Glauber dynamics of a lattice gas on the honeycomb lattice

Every site of the honeycomb lattice (each site has 3 neighbours) has a particle (●) or none (○). A configuration's weight has a factor 1/4 per bond with both ends occupied and 1/2 per particle. At rate 1 each site is redrawn given the rest. Bound the generator's least nonzero decay rate Δ, for all large periodic systems whose sides are multiples of 6 cells.

All bounds and ranges are rounded outwards (lower limits down, upper ones up). The percentage width comes from the printed bounds.

Dobrushin's bound. A one-site difference between two coupled copies heals at rate 1. It spreads to a neighbour no faster than its influence, the total variation by which it changes that neighbour's law. So Δ ≥ 1 − Σ influence. Throughout, outside neighbours are treated as independent, even if shared or adjacent, which only adds cases. A site's law, as one neighbour (the partner) changes, with one row for each value of its odds:
other neighbours | odds ●:○ without the partner | P(●) if the partner is ●, ○ | influence
●● | 1:32 | 1/129, 1/33 | 32/1419
●○ | 1:8 | 1/33, 1/9 | 8/99
○○ | 1:2 | 1/9, 1/3 | 2/9
Here 1 − (3·2/9) gives Δ ≥ 1/3.

Pairs. Minus the generator is a sum H of projectors hₓ = 1 − (conditional average over site x), which commute unless adjacent, so H² ≥ H + Σ{h,h′} over bonds. Also {h,h′} ≥ −c(h + h′), with c the two sites' maximal correlation given the rest. The largest distinct values:
their odds without each other | joint weights | c²
1:2, 1:2 | [[1,8], [8,16]] | 48²/(9·24·9·24) = 4/81
So the largest c equals the largest influence, and this gains nothing on Dobrushin.

The coefficient of h may depend on the other sites, which h leaves alone. An exact check shows {h,h′} + ah + a′h′ ≥ 0 with these a, listed by the site's odds without its partner, for partner ●, ○:
1:32 → 0.19, 0.03; 1:8 → 0.28, 0.08; 1:2 → 0.42, 0.19
Over its bonds, a site's a add up to 3·0.19 = 0.57 amid ●●●; 0.03 + 2·0.28 = 0.59 amid ●●○; 2·0.08 + 0.42 = 0.58 amid ●○○; 3·0.19 = 0.57 amid ○○○. The largest possible sum is 0.59, so Δ ≥ 0.41.

Clusters. A semidefinite program shares the products in H² among the bonds and the connected sets of k sites, so that each set's Σb{h,h′} + Σah is ≥ 0 for every boundary. Then Δ ≥ 1 − Σa, summed over the sets that contain a site.
k | shapes | boundary cases | Δ ≥ (each a constant) | Δ ≥ (each a depends on the neighbours) | unknowns in the latter | seconds
2 | 1 | 6 | 0.333 | 0.431 | 6 | 0.01
3 | 1 | 18 | 0.400 | 0.461 | 20 | 0.03
4 | 2 | 37 | 0.460 | 0.488 | 36 | 0.1
5 | 2 | 84 | 0.478 | 0.492 | 65 | 3
Without the positive products of non-neighbours, k = 5 gives 0.451.

Upper bound. Δ ≤ ⟨H²⟩/⟨H⟩ for any test function. Take Σεₓuₓ, with u = 1, 0 on ●, ○ and ε alternating in sign. With dₓ = hₓuₓ, the ratio is 1 + 2Σ_bonds Re(ε*ε′)⟨dd′⟩/Σ_sites |ε|²⟨d²⟩. Each average lies between its extremes over all boundary conditions of a surrounding patch:
patch | ⟨d²⟩ | ⟨dd′⟩ | Δ ≤
6 sites (0.01 s) | 0.129 to 0.196 | 0.0195 to 0.0396 | 0.702
10 sites (0.01 s) | 0.13 to 0.16 | 0.0202 to 0.0336 | 0.622
14 sites (0.02 s) | 0.138 to 0.159 | 0.0208 to 0.0257 | 0.608
20 sites (0.3 s) | 0.149 to 0.158 | 0.0227 to 0.0255 | 0.569
Per cell, the last is 1 + (−6·0.0227)/(2·0.158). So 0.492 ≤ Δ ≤ 0.569, a width of 14% of the upper bound.